Proving the ground-state spin of a seven-site cluster with 10 bonds as the repulsion varies

The seven sites have one orbital each, and the 10 bonds are 1–2–…–7, 1–5, 2–6, 2–7 and 4–7. The Hamiltonian is H = −t Σ hᵢⱼ + U Σ nᵢ↑nᵢ↓ + V Σ (nᵢ − 1)(nⱼ − 1), where hᵢⱼ = Σσ (c†ᵢσ cⱼσ + h.c.) hops along a bond. Here t = 1 and V = 1.5 on the bonds, so energies are in units of t.

E(S) is the finite model's lowest energy with four electrons and total spin S. Which spin is lowest at each point of 4 ≤ U ≤ 16?

Lower bounds are rounded down, intervals where the spin is proved are rounded inwards, and those that contain a crossing outwards. Percentages come from the printed intervals.

The one-electron levels are −2.967, −0.802, −0.703, −0.452, 0.555, 2.122 and 2.247, so four free electrons close a shell below a gap of 0.099. Values on a grid prove nothing in between, but each E is a minimum of functions linear in U, and so is concave. It therefore lies above the chord through any two lower bounds, between their points, and below the straight line ⟨H(U)⟩ of any one trial state, whose slope is that state's number of doubly occupied sites. The lower bounds below come from verified Cholesky factorizations (the numbers of multiplets are 196 for S = 0 and 210 for S = 1; 0.3 s in all), and the lines from the lowest state at each point, rounded upwards.

U | E(0) ≥ | line above E(0) | E(1) ≥ | line above E(1) | other spins ≥
4 | −5.8059 | −8.0057 + 0.55U | −5.5557 | −6.8871 + 0.3329U | −3.5441
6 | −5.0706 | −6.4802 + 0.235U | −5.0398 | −6.2141 + 0.1958U | −3.5441
7 | −4.8716 | −6.0552 + 0.1691U | −4.8668 | −5.9353 + 0.1527U | −3.5441
7.5 | −4.7928 | −5.8965 + 0.1472U | −4.7948 | −5.8131 + 0.1358U | −3.5441
8 | −4.7237 | −5.7615 + 0.1298U | −4.7306 | −5.7014 + 0.1214U | −3.5441
9 | −4.6078 | −5.5413 + 0.1038U | −4.6213 | −5.506 + 0.0984U | −3.5441
10 | −4.5138 | −5.3664 + 0.0853U | −4.5321 | −5.3422 + 0.0811U | −3.5441
12 | −4.3697 | −5.1004 + 0.061U | −4.3955 | −5.0854 + 0.0576U | −3.5441
16 | −4.1834 | −4.7534 + 0.0357U | −4.2211 | −4.749 + 0.033U | −3.5441

The lines above E(1) from U = 12 and 16 meet at U ≈ 13.675, at a height of −4.2977. The nearest rival chord, under E(0), is at −4.2917 there and clears both ends too, so S = 1 on that whole interval. Between U = 7 and 7.5, the chord under E(1) minus the line −6.0552 + 0.1691U above E(0) goes from 0.0047 to −0.00785, which gives S = 0 from 7 up to 7.18. Between U = 7.5 and 7, the chord under E(0) minus the line −5.8131 + 0.1358U above E(1) goes from 0.0018 to −0.0091, which gives S = 1 from 7.5 down to 7.42. The points were chosen one at a time, each near the middle of a long stretch that was still open. Using every interval's chords and the lines from its two ends, they decide this much:

point added | proved | share of the range left open
4 and 16 | S = 0 on (4, 4.56); S = 1 on (15.64, 16) | 92%
12 | S = 0 on (4, 4.61); S = 1 on (11.8, 16) | 60%
8 | S = 0 on (4, 4.72); S = 1 on (7.96, 8.19) and (11.21, 16) | 52%
6 | S = 0 on (4, 6.37); S = 1 on (7.88, 8.19) and (11.21, 16) | 38%
10 | S = 0 on (4, 6.37); S = 1 on (7.88, 8.39) and (9.28, 16) | 20%
7 | S = 0 on (4, 7.14); S = 1 on (7.76, 8.39) and (9.28, 16) | 13%
9 | S = 0 on (4, 7.14); S = 1 on (7.76, 16) | 5.2%
7.5 | S = 0 on (4, 7.18); S = 1 on (7.42, 16) | 2.0%

The singlet and the triplet cross somewhere in 7.18 ≤ U ≤ 7.42. At U = 7.5 their lines' slopes are 0.1472 and 0.1358, so raising U favours the triplet.